Rotating before bounding: the Majorana–Hubbard model on a graph of eight sites and eight bonds

The γᵢ are Hermitian, with γᵢγⱼ + γⱼγᵢ = 2δᵢⱼ, and act on 16 states, of both fermion parities. A string is a Hermitian product such as iγ₁γ₂, and squares to 1. Enclose the lowest eigenvalue E₀ of
  (a) H = 3iγ₁γ₂ + 3iγ₂γ₃ + 3iγ₂γ₄ + 3iγ₃γ₅ + 3iγ₃γ₆ + 3iγ₄γ₆ + 3iγ₄γ₇ + 3iγ₆γ₈ + 2γ₂γ₃γ₄γ₆
  (b) H = iγ₁γ₂ + iγ₂γ₃ + iγ₂γ₄ + iγ₃γ₅ + iγ₃γ₆ + iγ₄γ₆ + iγ₄γ₇ + iγ₆γ₈ + γ₂γ₃γ₄γ₆

Bounds, including intermediate ones, are rounded outwards (lower ones down, upper ones up). Percentages come from the rounded numbers as printed.

(a) A sum Σ aP of mutually anticommuting strings squares to Σ a², so it is at least −√(Σ a²). Splitting the terms into such groups,
  3iγ₂γ₃ + 3iγ₃γ₅ + 3iγ₃γ₆ ≥ −√(9 + 9 + 9) = −3√3
  3iγ₂γ₄ + 3iγ₄γ₆ + 3iγ₄γ₇ ≥ −√(9 + 9 + 9) = −3√3
  2γ₂γ₃γ₄γ₆ + 3iγ₆γ₈ ≥ −√(4 + 9) = −√13
  3iγ₁γ₂ ≥ −3
and E₀ ≥ −3 − 6√3 − √13 ≥ −16.9979.

A unitary U = exp(iθG/2) keeps the spectrum but changes this bound, so G and θ can be chosen to improve it. A string P that anticommutes with G becomes U†PU = cP + i·sPG, where c = cos θ and s = sin θ. G = iγ₃γ₄ with c = 0.6, s = −0.8 sends
  3iγ₂γ₃ → (9i/5)γ₂γ₃ + (12i/5)γ₂γ₄, 3iγ₂γ₄ → (9i/5)γ₂γ₄ − (12i/5)γ₂γ₃, 3iγ₃γ₅ → (9i/5)γ₃γ₅ + (12i/5)γ₄γ₅, 3iγ₃γ₆ → (9i/5)γ₃γ₆ + (12i/5)γ₄γ₆, 3iγ₄γ₆ → (9i/5)γ₄γ₆ − (12i/5)γ₃γ₆, 3iγ₄γ₇ → (9i/5)γ₄γ₇ − (12i/5)γ₃γ₇
and gives H′ = 3iγ₁γ₂ − (3i/5)γ₂γ₃ + (21i/5)γ₂γ₄ + (9i/5)γ₃γ₅ + (12i/5)γ₄γ₅ − (3i/5)γ₃γ₆ + (21i/5)γ₄γ₆ + (9i/5)γ₄γ₇ − (12i/5)γ₃γ₇ + 3iγ₆γ₈ + 2γ₂γ₃γ₄γ₆.

Grouping again,
  3iγ₁γ₂ ≥ −3
  −(3i/5)γ₂γ₃ + (9i/5)γ₃γ₅ − (3i/5)γ₃γ₆ − (12i/5)γ₃γ₇ ≥ −3.118
  (21i/5)γ₂γ₄ + (12i/5)γ₄γ₅ + (21i/5)γ₄γ₆ + (9i/5)γ₄γ₇ ≥ −6.655
  2γ₂γ₃γ₄γ₆ + 3iγ₆γ₈ ≥ −3.606
so E₀ ≥ −16.379.

For an upper bound, use the original H and start from the state with iγ₁γ₂ = iγ₃γ₅ = iγ₄γ₇ = iγ₆γ₈ = −1. Apply U in turn for
  G = iγ₂γ₇, c₁ = 15/17, s₁ = 8/17
  G = iγ₂γ₅, c₂ = 12/13, s₂ = 5/13
  G = iγ₄γ₈, c₃ = 15/17, s₃ = 8/17
  G = iγ₅γ₆, c₄ = 40/41, s₄ = 9/41
Only products of the fixed strings have nonzero means in the starting state, so ⟨iγ₁γ₂⟩ = −c₁c₂ = −180/221, ⟨iγ₂γ₃⟩ = −s₂ = −5/13, ⟨iγ₂γ₄⟩ = −s₁c₂c₃ = −1440/3757, ⟨iγ₃γ₅⟩ = −c₂c₄ = −480/533, ⟨iγ₃γ₆⟩ = −c₂s₄ = −108/533, ⟨iγ₄γ₆⟩ = −s₃c₄ + s₁s₂c₃s₄ = −65320/154037, ⟨iγ₄γ₇⟩ = −c₁c₃ = −225/289, ⟨iγ₆γ₈⟩ = −c₃c₄ − s₁s₂s₃s₄ = −135480/154037, ⟨γ₂γ₃γ₄γ₆⟩ = −s₂s₃c₄ + s₁c₃s₄ = −13160/154037. This gives ⟨H⟩ = 3·(−180/221) + 3·(−5/13) + 3·(−1440/3757) + 3·(−480/533) + 3·(−108/533) + 3·(−65320/154037) + 3·(−225/289) + 3·(−135480/154037) + 2·(−13160/154037) ≤ −14.4739.

Hence −16.379 ≤ E₀ ≤ −14.4739, a gap of 13% of the trial energy's depth below the spectrum's mean (at 0). Numerically (uncertified) E₀ ≈ −14.7178, so the lower bound has 87% of the slack.

(b) Grouping the terms,
  iγ₂γ₃ + iγ₃γ₅ + iγ₃γ₆ ≥ −√(1 + 1 + 1) = −√3
  iγ₂γ₄ + iγ₄γ₆ + iγ₄γ₇ ≥ −√(1 + 1 + 1) = −√3
  γ₂γ₃γ₄γ₆ + iγ₆γ₈ ≥ −√(1 + 1) = −√2
  iγ₁γ₂ ≥ −1
and E₀ ≥ −1 − √2 − 2√3 ≥ −5.8784.

G = iγ₃γ₄ with c = 0.6, s = −0.8 sends
  iγ₂γ₃ → (3i/5)γ₂γ₃ + (4i/5)γ₂γ₄, iγ₂γ₄ → (3i/5)γ₂γ₄ − (4i/5)γ₂γ₃, iγ₃γ₅ → (3i/5)γ₃γ₅ + (4i/5)γ₄γ₅, iγ₃γ₆ → (3i/5)γ₃γ₆ + (4i/5)γ₄γ₆, iγ₄γ₆ → (3i/5)γ₄γ₆ − (4i/5)γ₃γ₆, iγ₄γ₇ → (3i/5)γ₄γ₇ − (4i/5)γ₃γ₇
and gives H′ = iγ₁γ₂ − (i/5)γ₂γ₃ + (7i/5)γ₂γ₄ + (3i/5)γ₃γ₅ + (4i/5)γ₄γ₅ − (i/5)γ₃γ₆ + (7i/5)γ₄γ₆ + (3i/5)γ₄γ₇ − (4i/5)γ₃γ₇ + iγ₆γ₈ + γ₂γ₃γ₄γ₆.

Grouping again,
  iγ₁γ₂ ≥ −1
  −(i/5)γ₂γ₃ + (3i/5)γ₃γ₅ − (i/5)γ₃γ₆ − (4i/5)γ₃γ₇ ≥ −1.04
  (7i/5)γ₂γ₄ + (4i/5)γ₄γ₅ + (7i/5)γ₄γ₆ + (3i/5)γ₄γ₇ ≥ −2.219
  γ₂γ₃γ₄γ₆ + iγ₆γ₈ ≥ −1.415
so E₀ ≥ −5.674.

For an upper bound, use the original H and start from the state with iγ₁γ₂ = iγ₃γ₅ = iγ₄γ₇ = iγ₆γ₈ = −1. Apply U in turn for
  G = iγ₂γ₇, c₁ = 15/17, s₁ = 8/17
  G = iγ₂γ₅, c₂ = 12/13, s₂ = 5/13
  G = iγ₄γ₈, c₃ = 15/17, s₃ = 8/17
  G = γ₁γ₃γ₄γ₆, c₄ = 40/41, s₄ = −9/41
Then ⟨iγ₁γ₂⟩ = −c₁c₂c₄ − s₂s₃s₄ = −6840/9061, ⟨iγ₂γ₃⟩ = −s₂c₄ + c₁c₂s₃s₄ = −70760/154037, ⟨iγ₂γ₄⟩ = −s₁c₂c₃c₄ = −57600/154037, ⟨iγ₃γ₅⟩ = −c₂c₄ − c₁s₂s₃s₄ = −133320/154037, ⟨iγ₃γ₆⟩ = 0, ⟨iγ₄γ₆⟩ = −s₃ = −8/17, ⟨iγ₄γ₇⟩ = −c₁c₃c₄ = −9000/11849, ⟨iγ₆γ₈⟩ = −c₃c₄ = −600/697, ⟨γ₂γ₃γ₄γ₆⟩ = −s₂s₃c₄ + c₁c₂s₄ = −3220/9061. This gives ⟨H⟩ = −6840/9061 − 70760/154037 − 57600/154037 − 133320/154037 − 8/17 − 9000/11849 − 600/697 − 3220/9061 ≤ −4.9000.

Hence −5.674 ≤ E₀ ≤ −4.9000, a gap of 16% of the trial energy's depth below the spectrum's mean (at 0). Numerically E₀ ≈ −5.0000, so the lower bound has 87% of the slack.